A copper complex with 13 nuclei, in a field

An electron spin 1/2 has H = 50 Sᶻ + Σ A S·I (model values, MHz) with 8 × ³⁵Cl (I = 3/2, A = 5), 2 × ³¹P (I = 1/2, A = −4), 2 × ³⁵Cl (I = 3/2, A = −6) and 1 × ⁶³Cu (I = 3/2, A = −10). Bound the lowest energy E at M = Sᶻ + Σ Iᶻ = −13, 0 and 5.

Bounds are rounded outwards (lower ones down, upper ones up), and the pieces' minima and the coefficients in Hψ/ψ are rounded down. Gains and percentages come from the printed bounds.

A star of bonds has no sign problem, so by Perron–Frobenius each group's total spin K is maximal in the lowest state, K = (12, 1, 3, 3/2). Give each a piece A S·K + βSᶻ − μm, with m = Sᶻ + Kᶻ. These sum to H − μM if Σβ = 50 + 3μ, and then E ≥ μM + the sum of their minima. Their lower Breit–Rabi levels are −A/4 − μm − ½√(A²(K+½)² + 2Aβm + β²), or AK/2 ± β/2 − μm in the stretched states m = ±(K+½). With μ = 0, β = (50, 0, 0, 0) gives E ≥ −56.378 − 2.000 − 9.000 − 7.500 = −74.878 at every M.

Barta's bound is E ≥ min Hψ/ψ for any ψ > 0, with the off-diagonal elements made negative. View a group as 2K qubits with n up, and take ψ = Π zⁿ. To the diagonal energy, flip-flops add −Σ|A|z(2K − n)/2 with the electron up, and −Σ|A|n/(2z) with it down.

M = −13. The basis state Sᶻ = −1/2, Kᶻ = (−7, −1, −3, −3/2) gives E ≤ −(50 − 5×7 + 4×1 + 6×3 + 10×3/2)/2 = −26. With μ = −3 the minima are:
  A = 5, β = 67, at m = −15/2: −1.25 − 22.5 − ½√(62.5² − 5025 + 67²) ≥ −52.777
  A = −4, β = −5.4, at m = −3/2 (stretched): −2 + 2.7 − 4.5 ≥ −3.800
  A = −6, β = −12, at m = −7/2 (stretched): −9 + 6 − 10.5 ≥ −13.500
  A = −10, β = −8.6, at m = −2 (stretched): −7.5 + 4.3 − 6 ≥ −9.200
So E ≥ −52.777 − 3.800 − 13.500 − 9.200 + 39 = −40.277. With z = (0.608, 0.232, 0.312, 0.587), Hψ/ψ is at least:
  electron up, Σn = 4: −38.329 + 4.02n₁ − 1.536n₂ − 2.064n₃ − 2.065n₄, least at (0, 0, 1, 3): −46.588
  electron down, Σn = 5: −13.5 − 6.612n₁ − 6.621n₂ − 6.616n₃ − 3.518n₄, least at (0, 2, 3, 0): −46.59
So E ≥ −46.59 by Barta. Diagonalizing 72 states certifies [−39.8348, −39.8347], with ⟨Kᶻ⟩ ≈ (−7.89, −0.94, −2.68, −1.23).

M = 0. The basis state Sᶻ = −1/2, Kᶻ = (6, −1, −3, −3/2) gives E ≤ −(50 + 5×6 + 4×1 + 6×3 + 10×3/2)/2 = −58.5. With μ = −1.5 the minima are:
  A = 5, β = 61, at m = 9/2: −1.25 + 6.75 − ½√(62.5² + 2745 + 61²) ≥ −45.423
  A = −4, β = −3, at m = −3/2 (stretched): −2 + 1.5 − 2.25 ≥ −2.750
  A = −6, β = −7.5, at m = −7/2 (stretched): −9 + 3.75 − 5.25 ≥ −10.500
  A = −10, β = −5, at m = −1: 2.5 − 1.5 − ½√(20² − 100 + 5²) ≥ −8.014
So E ≥ −45.423 − 2.750 − 10.500 − 8.014 = −66.687. With z = (1.7, 1, 1, 1), Hψ/ψ is at least:
  electron up, Σn = 17: −125.5 + 6.75n₁, least at (6, 2, 6, 3): −85
  electron down, Σn = 18: −13.5 − 3.971n₁, least at (18, 0, 0, 0): −84.978
So E ≥ −85 by Barta. Diagonalizing 168 states certifies [−66.6204, −66.6203], with ⟨Kᶻ⟩ ≈ (5.49, −0.94, −2.77, −1.35).

M = 5. The basis state Sᶻ = −1/2, Kᶻ = (11, −1, −3, −3/2) gives E ≤ −(50 + 5×11 + 4×1 + 6×3 + 10×3/2)/2 = −71. With μ = −1.3 the minima are:
  A = 5, β = 60.11, at m = 19/2: −1.25 + 12.35 − ½√(62.5² + 5710.45 + 60.11²) ≥ −46.411
  A = −4, β = −2.87, at m = −3/2 (stretched): −2 + 1.435 − 1.95 ≥ −2.515
  A = −6, β = −6.74, at m = −7/2 (stretched): −9 + 3.37 − 4.55 ≥ −10.180
  A = −10, β = −4.4, at m = −1: 2.5 − 1.3 − ½√(20² − 88 + 4.4²) ≥ −7.902
So E ≥ −46.411 − 2.515 − 10.180 − 7.902 − 6.5 = −73.508. With z = (2.9, 1, 1, 1), Hψ/ψ is at least:
  electron up, Σn = 22: −197.5 + 9.75n₁, least at (11, 2, 6, 3): −90.25
  electron down, Σn = 23: −13.5 − 3.363n₁, least at (23, 0, 0, 0): −90.849
So E ≥ −90.849 by Barta. Diagonalizing 168 states certifies [−73.49671, −73.49670], with ⟨Kᶻ⟩ ≈ (10.85, −0.98, −2.93, −1.46).

Each bound's distance from the upper end of E's enclosure, relative to that end's gain below the basis state. The last two bounds optimize a log ψ that is quadratic in the n's:
M | gain | pieces | Barta | quadratic, lower | quadratic, upper
−13 | 13.8347 | 3.2% | 49% | −39.94 (0.76%) | −39.8346 (<0.01%)
0 | 8.1203 | 0.82% | 226% | −66.634 (0.17%) | −66.6201 (<0.01%)
5 | 2.4967 | 0.45% | 695% | −73.91 (17%) | −73.49596 (0.030%)